Bounds on ground-state correlations in the spinless t–V model on a chain with triangles, four-rings and three sites per cell at n = 4/9

Spinless fermions move on an infinite one-dimensional lattice with sites A, B and C in each cell. Each cell's bonds, with the far end's cell offset in brackets, are of five types:
  α: A–B
  β: B–C
  γ: A–B(1)
  δ: B–B(1)
  ζ: C–A(1)
Coordination numbers are 3 for A, 5 for B, and 2 for C.

  H = Σ_bonds [−t T_ij + V n_i n_j],

with T_ij = c†_i c_j + h.c. and n_i = c†_i c_i. Here t = 1 and V = 1. There are n = 4/9 fermions per site, or 4/3 per cell, and e is the ground-state energy per site. What can be proved about ⟨n(B0) n(B1)⟩ and ⟨T(C0,A1)⟩ and about other local means, in any ground state averaged over the translations and point symmetries of H? Sites are named by position, so B1 is site B of cell 1.

Bounds and proved ranges are rounded outwards (lower ends down, upper ends up). Percentages and ratios come from the printed numbers.

The state's expectation values (moments) have the given density, and obey four more kinds of constraint. Minimizing and maximizing a mean over all symmetric moments that do so is a semidefinite program, whose dual certifies the range.

Positivity: ⟨O†O⟩ ≥ 0 for every O on one bond, and for all linear combinations of the following. Operators are taken from windows: those of radius 0 to 3, counted in bonds, around the sites A0 B1 hold 2, 7, 13 and 19 sites. The largest supplies c_i. That of radius 1 supplies n_i; c†_i c_j; c_i c_j; ñ_i c_j. Here a pair i, j is a bond; ñ_i = n_i − ½. Adjoints are included. Positivity is also imposed for all O on the sites A0 B0 C0 A1 B1 B2. These involve 697 moments and give e ≥ −0.5833.

Energy: a ground state lies below every trial state. Uncorrelated sites, filled at random, have energy 80/243. A Hartree–Fock state in a tripled cell (densities that differ by up to 0.22 on equivalent sites) gives e ≤ −0.5324. Matrix-product states of bond dimension 16, 40 and 100 give e ≤ −0.5420, −0.5447 and −0.5452. So the moments' energy is held below −0.5452.

Stationarity: ⟨[H, O]⟩ = 0 for every number-conserving O. A search among O of low degree gave 27 independent equations with no new moments, raising the bound to −0.5815. Of five simple examples, the three most violated without stationarity follow.
O = c†_i c_j − h.c., with i = C1, j = B1, gives after merging equivalent terms
  −2⟨n(B1)⟩ + 2⟨n(C1)⟩ + ⟨T(A1,C1)⟩ − ⟨T(B1,A2)⟩ + ⟨T(C1,B2)⟩ + ⟨T(A0,C1)⟩ + ⟨T(B0,C1)⟩ − ⟨n(A1) T(B1,C1)⟩ + ⟨n(A2) T(B1,C1)⟩ − ⟨n(B2) T(B1,C1)⟩ − ⟨n(A0) T(B1,C1)⟩ − ⟨n(B0) T(B1,C1)⟩ = 0.
From the best trial state's unrounded means these terms are about −0.674, 1.093, −0.136, −0.057, 0.049, 0.106, 0.101, −0.226, 0.189, −0.138, −0.166 and −0.141, which cancel to three decimals. Without stationarity, the moments found at the lowest and highest ⟨n(B0) n(B1)⟩ make it 0.41 and −0.70.
O = c†_i c_j − h.c., with i = B2, j = A1, gives after merging equivalent terms
  −2⟨n(A1)⟩ + 2⟨n(B1)⟩ − ⟨T(A1,B1)⟩ − ⟨T(A1,A2)⟩ − ⟨T(A1,C2)⟩ + ⟨T(B1,B2)⟩ + ⟨T(C0,B2)⟩ − ⟨T(A1,B3)⟩ + ⟨n(A2) T(A1,B2)⟩ + ⟨n(C2) T(A1,B2)⟩ − ⟨n(C0) T(A1,B2)⟩ + ⟨n(B3) T(A1,B2)⟩ = 0.
From the best trial state's unrounded means these terms are about −0.89982, 0.67396, −0.33138, 0.02462, −0.10643, 0.25468, 0.02420, 0.01393, 0.20826, 0.22266, −0.24786 and 0.16306, with sum −0.00012. Without stationarity, the moments found at the lowest and highest ⟨n(B0) n(B1)⟩ make it −0.40 and 0.58.
O = c†_i c_j − h.c., with i = B1, j = A1, gives after merging equivalent terms
  −2⟨n(A1)⟩ + 2⟨n(B1)⟩ − ⟨T(A1,C1)⟩ − ⟨T(A1,B2)⟩ + ⟨T(B1,B2)⟩ − ⟨T(A0,A1)⟩ − ⟨T(B0,A1)⟩ + ⟨T(C0,B1)⟩ + ⟨n(C1) T(A1,B1)⟩ + ⟨n(A0) T(A1,B1)⟩ + ⟨n(B0) T(A1,B1)⟩ − ⟨n(C0) T(A1,B1)⟩ = 0.
From the best trial state's unrounded means these terms are about −0.900, 0.674, 0.136, −0.480, 0.255, 0.025, −0.057, 0.049, 0.207, 0.153, 0.105 and −0.167, which cancel to three decimals. Without stationarity, the moments found at the lowest and highest ⟨n(B0) n(B1)⟩ make it −0.32 and 0.30.

Stability: the state is a ground state of H − μN for some chemical potential μ, so ⟨O†[H − μN, O]⟩ ≥ 0. This is imposed for linear combinations of one-site operators from the window of radius 1. Since μ is unknown, they have to conserve N. For Hermitian O it is the sum rule ⟨[O, [H, O]]⟩ ≥ 0:
  O = n(B1) gives ⟨T(A1,B1)⟩ + ⟨T(B1,C1)⟩ + 2⟨T(B1,B2)⟩ + ⟨T(A0,B1)⟩ ≥ 0.

The table has the proved ranges as constraints are added, and then as some are weakened again.
constraints | ⟨n(B0) n(B1)⟩ | ⟨T(C0,A1)⟩ | seconds
single bonds and energy | 0.000 to 0.833 | −1.000 to 1.000 | <0.1
positivity and energy | 0.003 to 0.208 | 0.363 to 0.820 | 2
+ stationarity | 0.009 to 0.161 | 0.438 to 0.776 | 2
+ stability | 0.009 to 0.161 | 0.438 to 0.776 | 2
all four, with the mean-field ceiling −0.5324 | 0.004 to 0.174 | 0.390 to 0.797 | 2
no energy ceiling | 0.000 to 0.712 | −0.219 to 0.884 | 2
no energy ceiling and no stability | 0.000 to 0.725 | −0.846 to 0.884 | 2
For ⟨n(B0) n(B1)⟩, stationarity narrows the range by 26%. With no ceiling it is 4.7 times as wide. For ⟨T(C0,A1)⟩, stationarity narrows the range by 26%. With no ceiling it is 3.3 times as wide, and there stability cuts 36% of the range.

With all constraints, the proved ranges are these, beside uncertified values.
mean | bonds apart | proved range | best trial state | mean field
⟨n(B0)⟩ | 0 | 0.293 to 0.394 | 0.337 | 0.333
⟨n(C0)⟩ | 0 | 0.465 to 0.641 | 0.546 | 0.550
⟨n(A0)⟩ | 0 | 0.351 to 0.522 | 0.450 | 0.451
⟨T(C0,A1)⟩ | 1 | 0.438 to 0.776 | 0.619 | 0.627
⟨T(A0,B1)⟩ | 1 | 0.306 to 0.579 | 0.480 | 0.484
⟨T(B0,C0)⟩ | 1 | 0.205 to 0.590 | 0.453 | 0.451
⟨T(B0,B1)⟩ | 1 | 0.120 to 0.399 | 0.255 | 0.257
⟨T(A0,B0)⟩ | 1 | 0.175 to 0.466 | 0.331 | 0.335
⟨T(B0,C1)⟩ | 2 | −0.187 to 0.300 | 0.101 | 0.097
⟨T(C0,B1)⟩ | 2 | −0.090 to 0.147 | 0.049 | 0.052
⟨n(B0) n(B1)⟩ | 1 | 0.009 to 0.161 | 0.086 | 0.091
⟨n(A0) n(B1)⟩ | 1 | 0.030 to 0.155 | 0.078 | 0.086
⟨n(C0) n(A1)⟩ | 1 | 0.054 to 0.171 | 0.123 | 0.140
⟨n(A0) n(B0)⟩ | 1 | 0.034 to 0.180 | 0.108 | 0.118
⟨n(B0) n(C0)⟩ | 1 | 0.037 to 0.183 | 0.107 | 0.122
⟨n(C0) n(B2)⟩ | 2 | 0.114 to 0.284 | 0.199 | 0.185

The ranges prove, for instance, ⟨n(C0)⟩ > ⟨n(B0)⟩ and ⟨T(C0,A1)⟩ > ⟨T(B0,B1)⟩. They exclude none of the mean-field values. The energy itself is known to 4.2% of the 0.8744 gained over the uncorrelated sites: −0.5815 ≤ e ≤ −0.5452.